The ground-state spin of Mn₁₂ as a ring of 3 linked cubanes

Sites 1, 4, 5, 8, 9, 12 are Mn²⁺ (s = 5/2); sites 2, 3, 6, 7, 10, 11 are Mn³⁺ (s = 2). H = Σ J Sᵢ·Sⱼ over 21 bonds (model values, cm⁻¹):
J = 6 on 2–3, 6–7, 10–11
J = 2 on 1–2, 1–3, 1–4, 2–4, 3–4, 5–6, 5–7, 5–8, 6–8, 7–8, 9–10, 9–11, 9–12, 10–12, 11–12
J = 1 on 1–12, 4–5, 8–9
Without diagonalizing, which total spin from 0 to 27 has the least energy E(S)? M is the total Sᶻ.

Bounds are rounded outwards (lower ones down, upper ones up). Differences and the percentage come from the printed bounds.

Lieb–Mattis fails on the loop 1–2–3–1, with its 3 antiferromagnetic bonds. A best collinear state turns 2, 4, 6, 8, 10, 12 down and frustrates 1–3, 2–4, 5–7, 6–8, 9–11, 10–12, for an energy −248.25 + 2×60 = −128.25 and |M| = 0.

S(A) sums the spins on the sites A, and a ⊗ b → c gives the sizes of two spins and of their sum. In a coupled state Sᵢ acts as gᵢS(A) (projection theorem), with g = 1 at first. Joining A to B adds the energy K times the product S(A)·S(B), where K = Σ J gᵢgⱼ over the bonds between them:
  Align S(4,12) to 5: g = 1/2.
  Align S(5,9) to 5: g = 1/2.
  S₂ with S₃, 2 ⊗ 2 → 0: product (0 − 6 − 6)/2 = −6, K = 6, energy −36.
  S₆ with S₇, 2 ⊗ 2 → 0: product (0 − 6 − 6)/2 = −6, K = 6, energy −36.
  S₁₀ with S₁₁, 2 ⊗ 2 → 0: product (0 − 6 − 6)/2 = −6, K = 6, energy −36.
  S₁ with S(4,12), 5/2 ⊗ 5 → 5/2: product (8.75 − 8.75 − 30)/2 = −15, K = 2×(1/2) + 1×(1/2) = 1.5, energy −22.5; g scales by (8.75 − 15)/8.75 = −5/7 and 12/7.
  S(1,4,12) with S₈, 5/2 ⊗ 5/2 → 5: product (30 − 8.75 − 8.75)/2 = 6.25, K = 0, energy 0; g scales by 1/2 and 1/2.
  S(1,4,8,12) with S(5,9), 5 ⊗ 5 → 0: product (0 − 30 − 30)/2 = −30, K = 1×(3/7)×(1/2) + 2×(1/2)×(1/2) + 1×(1/2)×(1/2) + 2×(3/7)×(1/2) = 39/28, energy −585/14.
So min E ≤ −3×36 − 22.5 − 585/14 = −1206/7, with S = 0. A matrix-product state certifies E(0) ≤ −174.81. Any sector with a lower bound above that is out.

Split H − 6M into solvable pieces, whose minima add up to a lower bound. M′ is a piece's own M:
  S₁·S₁₂ − 2M′ is least at 5/2 ⊗ 5/2 → 1: −7.75 − 2×1 = −9.75; likewise S₄·S₅ and S₈·S₉
  4 S₂·S₃ − 2M′ is least at 2 ⊗ 2 → 0: 4×(−6) − 2×0 = −24; likewise S₆·S₇ and S₁₀·S₁₁
  S(1,2,3,4)² − 4M′ is least at spin 1: 2 − 4×1 = −2; likewise S(5,6,7,8)² and S(9,10,11,12)²
Bonds in several pieces get their full J: 4 + 2 = 6 on 2–3 (and bonds equivalent by symmetry). The pieces' fields total 4 + 2 = 6 on every site. Subtract the squares' s(s+1) terms, 88.5. The sum is −3×9.75 − 3×24 − 3×2 − 88.5 = −195.75, so at M = S, E(S) ≥ −195.75 + 6S. That reaches −174.81 at S ≈ 3.49, and excludes S ≥ 4.

A moment bound minimizes ⟨H⟩ requiring only ⟨O†O⟩ ≥ 0 for spin polynomials O of a given degree (at degree 3, scalars and vectors on connected sites), and that S² acts as S(S+1) in the moments used. Optimality adds two facts about a sector's lowest state: ⟨[H, Sᵢ·Sⱼ×Sₖ]⟩ = 0, and ⟨[O, [H, O]]⟩ ≥ 0 for O = Σ c Sᵢ·Sⱼ. Certified bounds on E(S) (costs are for S = 0), with a dash where one wasn't run:
S | multiplets | degree 1 (9 moments, <0.1 s) ≥ | degree 2 (176, 0.2 s) ≥ | + optimality (176, 0.4 s) ≥ | + degree 3 (658, 1 s) ≥ | trial ≤
0 | 839,960 | −186.76 | −174.98 | −174.91 | −174.83 | −174.81
1 | 2,443,320 | −185.82 | −173.95 | −173.88 | −173.78 | −173.75
2 | 3,828,126 | −183.96 | −171.90 | – | – | –
3 | 4,883,586 | −181.16 | −168.81 | – | – | –
The spins not listed are already excluded.

Degree 1 removes none; degree 2 removes S = 1, 2 and 3. E(0) is enclosed to 0.02 cm⁻¹ (0.011% of 174.81). So the ground state has S = 0, as the collinear state suggests. The lowest level of another spin lies between −173.78 + 174.81 = 1.03 and −173.75 + 174.83 = 1.08 cm⁻¹ higher.

Uncertified, symmetrized ⟨Sᵢ·Sⱼ⟩ at S = 0 in the last relaxation (trial state in brackets), for one bond of each symmetry class: 0.00 (0.00) on 1–2, −7.85 (−7.84) on 1–4, −6.58 (−6.59) on 1–12, −6.00 (−6.00) on 2–3.